Lowest energy at 4 flux quanta per cell in an oblique lattice with plane group p2

A spinless charge in the infinite plane has H = (−i∇ − A)² + V, with

V = 0.3 C₁ − 0.2 C₂
C₁ = cos x
C₂ = cos(x − y)

The coordinates are the phases bᵢ·r of the cell's reciprocal basis, so ∇² = ∂x² + 0.5∂x∂y + 1.25∂y², with energies in units of ħ²b₁²/2m. Reciprocal vectors G = (h, j) have integer entries, and |G|² = h² + 0.5hj + 1.25j². Lengths are in units of 1/b₁. The field B = curl A is uniform, and B times the cell's area is 2π × 4. Bound the bottom E₀ of the spectrum.

Bounds are rounded outwards (lower ones down, upper ones up) unless marked ≈, and the factors exp(−X/2) and √(1 − exp(−X)) below are rounded up. Percentages come from the printed numbers.

The cell's area is 4π²/√1.1875, so B ≈ 0.6937403, and without V the Landau levels are (2n + 1)B. Term by term, V ≥ v = −(0.3×1 + 0.2×1) = −0.5. Hence E₀ ≥ B + v ≥ 0.193. By the diamagnetic inequality, E₀ is also at least its value with no field, which plane waves put above −0.056. To mix the two, let K = (−i∇ − A)² ≥ B and write H = 0.8K + (0.2K + V). The bracket is at least the bottom of −0.2∇² + V, which plane waves put above −0.200. So E₀ ≥ 0.8B − 0.200 ≥ 0.354, better than either.

Let P project on the lowest Landau level. It turns a wave exp(iG·r) into exp(−X/2) times a unitary, with X = |G|²/2B. These are the waves of V and V²:

wave | G² | sum of coefficients' sizes ≤ | X | exp(−X/2) ≤
C₁ | 1 | 1 | 0.721 | 0.698
C₂ | 1.75 | 1 | 1.26 | 0.533
C₃ = cos y | 1.25 | 1 | 0.901 | 0.638
C₄ = cos 2x | 4 | 1 | 2.88 | 0.237
C₅ = cos(2x − y) | 4.25 | 1 | 3.06 | 0.217
C₆ = cos(2x − 2y) | 7 | 1 | 5.05 | 0.081

So ‖PVP‖ ≤ 0.3×0.698 + 0.2×0.533 = 0.316. Each wave leaks out of the level with amplitude √(1 − exp(−X)), so the squared coupling to higher levels is at most (0.3×0.717 + 0.2×0.847)² ≤ 0.148. It's also at most ‖PV²P‖, and
V² = 0.065 − 0.06 C₃ + 0.045 C₄ − 0.06 C₅ + 0.02 C₆
makes that at most 0.065 + 0.06×0.638 + 0.045×0.237 + 0.06×0.217 + 0.02×0.081 ≤ 0.129. The two blocks of H are at least B − 0.316 ≥ 0.3777 and 3B + v ≥ 1.5812. The 2×2 matrix with that diagonal and squared coupling 0.129 gives E₀ ≥ 0.278, which is no improvement. From above, the level's Gaussian state damps each wave by exp(−X). Centred at (1, 1)π, where C₁ ≈ −1.00 and C₂ ≈ 1.00, it gives E₀ ≤ 0.492.

The unitaries for (1, 0) and (0, 1) commute up to exp(±2πi × 1/4), so they reduce to 4×4 clock and shift matrices, times phases exp(iθ₁) and exp(iθ₂). Now let P keep N levels. At each θ, Ritz's method gives an upper bound. Any E < (2N + 1)B + v is a lower one if no eigenvalue falls below it on subtracting [PV²P − (PVP)²]/[(2N + 1)B + v − E] (Schur). The best state's energy is stationary in θ, so a grid of half-spacing δ misses it by at most ½Σ|V(G)|(|h| + |j|)²δ² ≈ 0.550δ², an allowance that the lower bounds include.

N | (2N + 1)B + v | E₀ ≥ | E₀ ≤ | width/(B − E₀) | allowance for θ | time
1 | 1.58 | 0.428 | 0.459 | 12% | 0.00012 | 0.4 s
2 | 2.97 | 0.4408 | 0.4487 | 3.1% | 0.00012 | 0.4 s
4 | 5.74 | 0.44261 | 0.44294 | 0.13% | 1.3×10⁻⁵ | 0.7 s
8 | 11.29 | 0.442647 | 0.442662 | 0.0060% | 1.3×10⁻⁵ | 1.2 s

So 0.442647 ≤ E₀ ≤ 0.442662, and the lattice lowers the energy by between 0.251078 and 0.251094. The lowest level's upper bound alone finds 93% of the proved 0.251078. At other fields:

flux quanta | B | E₀ | B − E₀
0 | 0 | [−0.056, −0.055] | [0.055, 0.056]
2 | 0.3469 | [0.164, 0.165] | [0.181, 0.183]
4 | 0.6937403 | [0.442647, 0.442662] | [0.251078, 0.251094]
8 | 1.3875 | [1.051, 1.053] | [0.334, 0.337]